Effective mass along ∇x from the ground state's density, in a tetragonal lattice with space group P4/mmm

In the infinite continuum, H = −∇² + (∇²√ρ)/√ρ has ground state √ρ, where

ρ = 1 − 0.15 C₁ + 0.3 C₂
C₁ = cos x + cos y
C₂ = cos x cos z + cos y cos z

The coordinates are the phases of the reciprocal basis vectors, in which ∇² = ∂x² + ∂y² + 0.25∂z². For small k along ∇x the lowest band is φ|k|². Bound φ = m/m*, which is also a mean-field condensate's superfluid fraction at this density.

Bounds are rounded outwards (lower ones down, upper ones up). Percentages come from the printed numbers.

For periodic u, the state √ρ exp(iκ(x + u)) has energy κ²J, where J = ⟨ρ|∇(x + u)|²⟩ is a mean over the cell. The best u is exact to order κ², so φ = min J. Term by term, 0.1 ≤ ρ ≤ 1.9, so φ ≥ 0.1. By Cauchy–Schwarz, any conserved current also gives a lower bound. A uniform one gives φ ≥ 1/⟨1/ρ⟩ ≥ 0.89, and straight streamlines (Leggett) the mean of each line's harmonic mean, φ ≥ 0.96. At fixed x, ρ averages to 1 − 0.15 cos x, so the best u(x) gives the harmonic mean of that, φ ≤ 0.989.

Any u has a residual r = ∇·ρ∇(x + u), and correcting it would lower J by exactly ⟨r (−∇·ρ∇)⁻¹ r⟩. Replacing ρ there by its extremes puts the minimum between J − R/0.1 and J − R/1.9, where R = ⟨r (−∇²)⁻¹ r⟩. These eight waves are needed, with −∇²f = tf:

wave | t | mean square
f₁ = sin x | 1 | 1/2
f₂ = sin x cos z | 1.25 | 1/4
f₃ = sin x cos y | 2 | 1/4
f₄ = sin x cos y cos z | 2.25 | 1/8
f₅ = sin x cos y cos 2z | 3 | 1/8
f₆ = sin 2x | 4 | 1/2
f₇ = sin 2x cos z | 4.25 | 1/4
f₈ = sin 2x cos 2z | 5 | 1/4

∇x·∇C₁ = −f₁ and ∇x·∇C₂ = −f₂. So u = 0 has r = 0.15 f₁ − 0.3 f₂ and R = 0.15²×(1/2)/1 + 0.3²×(1/4)/1.25 ≈ 0.02925, giving 0.707 ≤ φ ≤ 0.985, which gains nothing from below. Next vary u in f₁ and f₂.

−∇·(C₁∇f₁) = f₃ + f₆
−∇·(C₂∇f₁) = f₄ + f₇
−∇·(C₁∇f₂) = (5/4) f₄ + (9/8) f₇
−∇·(C₂∇f₂) = (1/2) f₃ + (3/4) f₅ + (1/2) f₆ + (5/8) f₈

With coefficients c₁ and c₂, J = 1 − 0.15 c₁ + 0.15 c₂ + 0.5 c₁² + 0.3125 c₂². Near its minimum, u = 0.15 f₁ − 0.24 f₂ has J ≈ 0.9708 and
r = 0.0585 f₃ − 0.09 f₄ + 0.054 f₅ + 0.0585 f₆ − 0.0855 f₇ + 0.045 f₈.
Then R ≈ 0.00196 (its largest parts being 23% from f₄, 22% from f₇ and 22% from f₆), so 0.951 ≤ φ ≤ 0.970. The best u has the symmetry of ∇x·∇ρ, and all such waves up to a cutoff give:

symmetrized waves in u | J ≤ | φ ≥ | φ ≤ | width/(1 − φ) | time
2 with t ≤ 1.25 | 0.971 | 0.951 | 0.970 | 60% | 0.5 ms
5 with t ≤ 2.25 | 0.970 | 0.957 | 0.970 | 41% | 0.5 ms
14 with t ≤ 5 | 0.9686 | 0.9660 | 0.9684 | 7.5% | 0.4 ms
31 with t ≤ 9 | 0.96826 | 0.96752 | 0.96822 | 2.2% | 0.7 ms
72 with t ≤ 16.25 | 0.968137 | 0.968037 | 0.968132 | 0.30% | 1 ms
159 with t ≤ 27 | 0.968119 | 0.968106 | 0.968119 | 0.041% | 2 ms
352 with t ≤ 46.25 | 0.96811644 | 0.96811543 | 0.96811638 | 0.0030% | 5 ms

So 1.0329336 ≤ m*/m ≤ 1.0329347. Second order in ρ − 1 gives 1 − 0.02925, which is provably too high, by about 8.3% of 1 − φ. Along ∇z, φ lies in [0.9904, 0.9905], so that direction is lighter.

Changing the modulation gives:

ρ | second order | certified φ
1 − 0.075 C₁ + 0.15 C₂ | 0.9927 | [0.9925, 0.9926]
1 + 0.3 C₂ | 0.9820 | [0.9813, 0.9814]
1 − 0.15 C₁ | 0.9888 | [0.9886, 0.9887]